The one-dimensional soft-Coulomb model of [Be–He]²⁺

Four electrons on a continuous line repel by w(r) = 1/√(r² + 1), in atomic units. Fixed nuclei of charges 4 and 2 at x = −0.5 and 0.5 attract each with v(x) = −4/√((x + 0.5)² + 1) − 2/√((x − 0.5)² + 1). E is the lowest singlet, and E′ the lowest triplet. Nuclear repulsion is not included.

Bounds, including those on v and orbital energies, are rounded outwards (lower ones down, upper ones up). Gaps come from the printed numbers.

Cutting the line at ±10 with Neumann conditions can only lower E, and v ≥ −0.609 outside. With one, two, three or four electrons out there, their repulsion dropped and the rest bounded as below, the energy is at least −10.747 − 0.609 = −11.356, −8.618 − 2 × 0.609 = −9.836, −4.716 − 3 × 0.609 = −6.543 or −4 × 0.609 = −2.436. So a lower bound for |x| < 10 holds on the whole line, up to −11.356.

At the nuclei, v(−0.5) = −4 − 2/√2 = −5.414 and v(0.5) = −4/√2 − 2 = −4.828. Inside the cuts, orbitals 1 to 6 have energies of at least −4.716, −3.381, −2.416, −1.779, −1.350, −1.055. Dropping w gives E ≥ −2 × 4.716 − 2 × 3.381 = −16.194.

A preliminary trial state gives E ≤ −12.26. Bazley's inequality w ≥ P[P(w + c)⁻¹P]⁻¹P − c holds for any projection P and shift c > 0. If P keeps the orbital products with energy under the cutoff −12.26 + 6c, all others stay at or above −12.26, and a finite matrix gives the bound. Projected singly, the pairs in the orbitals (1,1,2,2), even or odd under exchange, would trade means for harmonic means:
pair | number | ⟨w⟩ | 1/⟨1/(w + 0.1)⟩ − 0.1
(1,1) even | 1 | 0.823 | 0.788
(1,2) odd | 3 | 0.695 − 0.095 ≈ 0.600 | 0.563
(1,2) even | 1 | 0.695 + 0.095 ≈ 0.790 | 0.744
(2,2) even | 1 | 0.659 | 0.576
First order is about −16.194 + 0.823 + 3 × 0.600 + 0.790 + 0.659 ≈ −12.122. The cutoff −11.66 keeps 49 singlets and gives −12.282. The best trial state's main configurations in the first eight orbitals have these uncertified weights.
orbitals | energy | in that matrix's lowest state | in the best trial state
(1,1,2,2) | −2 × 4.716 − 2 × 3.381 = −16.194 | 0.9114 | 0.9069
(1,1,2,4) | −2 × 4.716 − 3.381 − 1.779 = −14.592 | 0.0639 | 0.0669
(1,2,2,3) | −4.716 − 2 × 3.381 − 2.416 = −13.894 | 0.0163 | 0.0170
(1,1,3,3) | −2 × 4.716 − 2 × 2.416 = −14.264 | 0.0067 | 0.0069
(1,1,2,6) | −2 × 4.716 − 3.381 − 1.055 = −13.868 | 0.0008 | 0.0008
(1,1,4,4) | −2 × 4.716 − 2 × 1.779 = −12.990 | 0.0002 | 0.0002
(1,1,2,3) | −2 × 4.716 − 3.381 − 2.416 = −15.229 | 0.0002 | 0.0002
all others | – | 0.0005 | 0.0011

Rayleigh–Ritz with walls at ±10 gives upper bounds, and gaps are relative to w's effect, 3.93.
c | cutoff | Neumann states | lower | upper | gap | time
0.1 | −11.66 | 49 | −12.282 | −12.261 | 0.53% | 0.16 s
0.3 | −10.46 | 122 | −12.2699 | −12.2616 | 0.21% | 0.29 s
0.7 | −8.06 | 515 | −12.2644 | −12.2624 | 0.051% | 0.73 s
1 | −6.26 | 1290 | −12.26336 | −12.26255 | 0.021% | 2.1 s
So −12.26336 ≤ E ≤ −12.26255. Removing electrons in turn (the least spin is lowest, by Lieb–Mattis) leaves [Be–He]³⁺ in [−10.74586, −10.74532], costing 1.51669 to 1.51804, then [Be–He]⁴⁺ in [−8.61785, −8.61784], costing 2.12747 to 2.12802, then [Be–He]⁵⁺ in [−4.71554, −4.71553], costing 3.90230 to 3.90232.

The same method encloses the other state.
state | bound without w (inside the cuts) | main orbitals and weight | lower | upper | minus E
lowest triplet | −15.229 | (1,1,2,3), 84% | −11.7179 | −11.7158 | [0.54465, 0.54756]

Moving the two nuclei gives:
distance | nuclear repulsion | that plus E | E′ − E
0.5 | 8w(0.5) = 7.1554 | [−5.4363, −5.4340] | [0.5311, 0.5378]
1 | 8w(1) = 5.656854 | [−6.60651, −6.60569] | [0.54465, 0.54756]
1.5 | 8w(1.5) = 4.4376 | [−7.3830, −7.3813] | [0.5370, 0.5423]
2.5 | 8w(2.5) = 2.9711 | [−7.9279, −7.9253] | [0.4283, 0.4376]
The total falls at each step outwards.